Three quarks of masses 2, 2 and 3 with a Coulomb strength of 0.4

In the 3D continuum (ħ = 1), with no exchange symmetry imposed, H = p₁²/4 + p₂²/4 + p₃²/6 + Σ (rᵢⱼ − 0.4/rᵢⱼ). Bound the lowest energy E at zero total momentum.

Final and intermediate bounds are rounded outwards (lower ones down, upper ones up), with their coefficients rounded in the safe direction. Gaps come from the printed numbers.

1. Sharing the kinetic energy. Each of these momenta is conjugate to its pair's separation, and is squared using p₁ + p₂ + p₃ = 0:
k₁₂ = p₁/2 − p₂/2, k₁₂² = p₁²/2 + p₂²/2 − p₃²/4
k₁₃ = 0.56p₁ − 0.44p₃, k₁₃² = 0.56p₁² − 0.2464p₂² + 0.44p₃²
k₂₃ = 0.56p₂ − 0.44p₃, k₂₃² = −0.2464p₁² + 0.56p₂² + 0.44p₃²
The kinetic energy is at least 0.323k₁₂² + 0.281k₁₃² + 0.281k₂₃², term by term:
p₁²: (1/2)·0.323 + 0.56·0.281 − 0.2464·0.281 ≤ 1/4
p₂²: (1/2)·0.323 − 0.2464·0.281 + 0.56·0.281 ≤ 1/4
p₃²: −(1/4)·0.323 + 0.44·0.281 + 0.44·0.281 ≤ 1/6

2. The pairs. H is at least the sum of three pair Hamiltonians, each its ak² plus its potential. If φu > 0 and Q = r(h − ε)(φu)/φ ≥ 0, then h ≥ ε, by Barta's inequality. The polynomial u is the series solution of Q = 0, cut off and rounded down.
As 0.323 ≥ 1/3.10, pair 12 is at least h/3.10, with h = −∇² − 1.24/r + 3.10r.
ε = 3.22, φ = exp(−3.1r): Q = −ru″ − (2 − 6.2r)u′ + (4.96 − 12.83r + 3.1r²)u.
Then u = 1 + 2.48r + 2.474r² + 1.185r³ gives Q ≥ 0.0028r + 0.01024r² + 3.8651r³ − 7.5342r⁴ + 3.6735r⁵ ≥ 0, as 7.5342² ≤ 4·3.8651·3.6735.
As 0.281 ≥ 1/3.56, pairs 13 and 23 are each at least h/3.56, with h = −∇² − 1.424/r + 3.56r.
ε = 3.31, φ = exp(−3.2r): Q = −ru″ − (2 − 6.4r)u′ + (4.976 − 13.55r + 3.56r²)u.
Then u = 1 + 2.48r + 2.44r² + 1.11r³ gives Q ≥ 0.016 + 0.02248r + 0.00944r² + 2.602r³ − 6.355r⁴ + 3.951r⁵ ≥ 0, as 6.355² ≤ 4·2.602·3.951.
So E ≥ 3.22/3.10 + 3.31/3.56 + 3.31/3.56 ≥ 2.898.

3. A Gaussian. Take ψ = exp(−(3r₁₂² + 4r₁₃² + 4r₂₃²)/2), and read its coefficients as conductances, with Laplacian
L = [7, −3, −4; −3, 7, −4; −4, −4, 8].
With node 3 grounded, its inverse is [7, 3; 3, 7]/40.
The resistances Rᵢⱼ are 8 (12), 7 (13) and 7 (23), over 40. Each component of rᵢⱼ has the variance Rᵢⱼ/2, so ⟨r⟩ = 2√(R/π) and ⟨1/r⟩ = 2/√(πR), while ⟨pᵢ²⟩ = 3Lᵢᵢ/2. The kinetic energy is (3/4)(7/2 + 7/2 + 8/3) = 29/4, Σ⟨1/r⟩ = 2√(40/π)·(1/√8 + 1/√7 + 1/√7) ≥ 7.9178, and Σ⟨r⟩ = 2(√8 + √7 + √7)/√(40π) ≤ 1.4487.

4. The upper bound. Stretching that state by t gives ⟨H⟩ ≤ 29/(4t²) + 1.4487t − 3.1671/t. At t = 1.8, E ≤ 3.086.

Result: 2.898 ≤ E ≤ 3.086. The gap is 8.4% of the trial state's kinetic energy, (29/4)/1.8² ≈ 2.24. Exact pair levels, which guided each ε, would give 2.989, and a basis of Gaussians gives 3.020 (both uncertified).

Second case. With no exchange symmetry imposed, H = p₁²/4 + p₂²/4 + p₃²/6 + Σ (rᵢⱼ − 0.6/rᵢⱼ).

1. Sharing the kinetic energy.
k₁₂ = p₁/2 − p₂/2, k₁₂² = p₁²/2 + p₂²/2 − p₃²/4
k₁₃ = 0.57p₁ − 0.43p₃, k₁₃² = 0.57p₁² − 0.2451p₂² + 0.43p₃²
k₂₃ = 0.57p₂ − 0.43p₃, k₂₃² = −0.2451p₁² + 0.57p₂² + 0.43p₃²
The kinetic energy is at least 0.314k₁₂² + 0.285k₁₃² + 0.285k₂₃², term by term:
p₁²: (1/2)·0.314 + 0.57·0.285 − 0.2451·0.285 ≤ 1/4
p₂²: (1/2)·0.314 − 0.2451·0.285 + 0.57·0.285 ≤ 1/4
p₃²: −(1/4)·0.314 + 0.43·0.285 + 0.43·0.285 ≤ 1/6

2. The pairs.
As 0.314 ≥ 1/3.19, pair 12 is at least h/3.19, with h = −∇² − 1.914/r + 3.19r.
ε = 2.17, φ = exp(−2.8r): Q = −ru″ − (2 − 5.6r)u′ + (3.686 − 10.01r + 3.19r²)u.
Then u = 1 + 1.843r + 1.184r² gives Q ≥ 0.000098r + 2.3665r² − 5.9727r³ + 3.7769r⁴ ≥ 0, as 5.9727² ≤ 4·2.3665·3.7769.
As 0.285 ≥ 1/3.51, pairs 13 and 23 are each at least h/3.51, with h = −∇² − 2.106/r + 3.51r.
ε = 2.17, φ = exp(−3.4r): Q = −ru″ − (2 − 6.8r)u′ + (4.694 − 13.73r + 3.51r²)u.
Then u = 1 + 2.347r + 2.207r² + 0.9717r³ gives Q ≥ 0.004418r + 0.000148r² + 2.3196r³ − 5.5949r⁴ + 3.4106r⁵ ≥ 0, as 5.5949² ≤ 4·2.3196·3.4106.
So E ≥ 2.17/3.19 + 2.17/3.51 + 2.17/3.51 ≥ 1.916.

3. A Gaussian. As in the last case.

4. The upper bound. Stretching that state by t gives ⟨H⟩ ≤ 29/(4t²) + 1.4487t − 4.7506/t. At t = 1.66, E ≤ 2.175.

Result: 1.916 ≤ E ≤ 2.175. The gap is 9.8% of the trial state's kinetic energy, (29/4)/1.66² ≈ 2.63. Exact pair levels would give 2.001, and a basis of Gaussians gives 2.057 (both uncertified).